One electron on the bare nuclei of C₆H₆S (SMILES Sc1ccccc1)

The 13 nuclei of C₆H₆S are fixed by this idealized Z-matrix, in bohr and degrees:
S1
C2 S1 3.35
C3 C2 2.65 S1 121
C4 C3 2.65 C2 120 S1 180
C5 C4 2.65 C3 120 C2 0
C6 C5 2.65 C4 120 C3 0
C7 C6 2.65 C5 120 C4 0
H8 S1 2.55 C2 97 C3 35
H9 C3 2.05 C2 121 S1 0
H10 C4 2.05 C3 120 C2 180
H11 C5 2.05 C4 120 C3 180
H12 C6 2.05 C5 120 C4 180
H13 C7 2.05 C2 120 S1 0
One nonrelativistic electron in ℝ³ has H = −½Δ − Σ Zᵢ/rᵢ in atomic units. We enclose the deepest levels of this ion, C₆H₆S⁵⁷⁺.

Bounds are rounded outwards (lower ones down, upper ones up). Percentages come from the printed numbers.

Near a nucleus Z, the other 12 attract by Φ + U₁ + U₂ + …, where the multipole Uₗ has the angular mean square (Mₗrˡ)²/(2l+1), so M₁ is the field. Its 1s level should be near e = −Z²/2 − Φ. Distances are shown rounded, but all sums use them unrounded.
S1: Φ = 6/3.35 + 6/5.23 + 6/7.69 + 6/8.65 + 6/7.66 + 6/5.18 + 1/2.55 + 1/5.54 + 1/9.31 + 1/10.7 + 1/9.26 + 1/5.42 ≈ 7.418, so e ≈ −135.418. The fields, 0.53 from C2, 0.22 from C7, 0.22 from C3, 0.15 from H8 and 8 more, combine to M₁ = 1.27; M₂ = 0.237 and M₃ = 0.067.

Cutting space into disjoint balls and their exterior, with Neumann conditions, lowers every level. For a nucleus alone in a ball of radius d, the slopes of hydrogen's regular s and p solutions at Zd give floors, in units of Z²: S (d = 0.9) has its first two levels above −0.501×256 and −0.127×256; C (d = 0.7) has no level under −0.522×36; H (d = 0.6) has no level under −2.557. In S1's ball the others attract by at most Σ Z/(distance − 0.9) ≈ 6/2.45 + 6/4.33 + 6/6.79 + 6/7.75 + 6/6.76 + 6/4.28 + 1/1.65 + 1/4.64 + 1/8.41 + 1/9.80 + 1/8.36 + 1/4.52, which rounds up to 9.2. The exterior's potential is harmonic, so it is lowest on some ball's surface. For each ball, here are that attraction, the floors under its first two levels, and the floor under the potential on its surface.
ball | others | first | second | surface
S1 | 9.2 | −137.5 | −41.8 | −27.0
C2 | 18.0 | −36.8 | – | −26.6
C3, C7 | 15.9 | −34.7 | – | −24.5
C4, C6 | 14.7 | −33.5 | – | −23.3
C5 | 14.4 | −33.2 | – | −23.0
H8 (the worst H) | 15.0 | −17.6 | – | −16.7
So at most one level lies under ρ = −41.8, set by S1's second level, and the ground energy is at least −137.5, against −1682 for the united atom. The balls tried give no ρ a full hartree above the 1s levels of C, so those aren't enclosed.

With that count, Temple's lower bound lies about σ²/(−41.8 − e) under the energy of a trial function with variance σ². A plain 1s has σ² ≈ M₁²/Z² + 9M₂²/2Z⁴ + 45M₃²/Z⁶. The factor 1 + Σ Uₗ(1/(lZ²) + r/((l+1)Z)), over l ≤ L, cancels those multipoles and gains about 9M₁²/4Z⁴ + 15M₂²/2Z⁶ + 525M₃²/8Z⁸.
S1: σ² ≈ 1.27²/256 + 0.237²/14564 + 0.067²/372827 ≈ 0.0063, and with every remainder bounded it is at most 0.0064, costing 0.0064/93.6 = 6.8×10⁻⁵. Polarizing gains 5.5×10⁻⁵ + 2.5×10⁻⁸ + 6.9×10⁻¹¹, and leaves σ² ≤ 4.3×10⁻⁶, 3.6×10⁻⁸, 2.3×10⁻⁸ for L = 1, 2, 3.

Temple's and Ritz's bounds take 0.1 s of interval arithmetic. The table has the level's enclosure without polarization, its widths before rounding as L grows, and the best enclosure.
level | near | L=0 | widths at L=1, 2, 3 | best | width/Φ
1 | S1 | [−135.418140, −135.418071] | 5×10⁻⁸, 4×10⁻¹⁰, 2×10⁻¹⁰ | [−135.418127151, −135.418127150] | 1×10⁻⁸%

To more digits S1's e is in [−135.4180718, −135.4180717], so level 1 lies between 5.53×10⁻⁵ and 5.55×10⁻⁵ below it. The balls' −137.5 was 1.5% too low.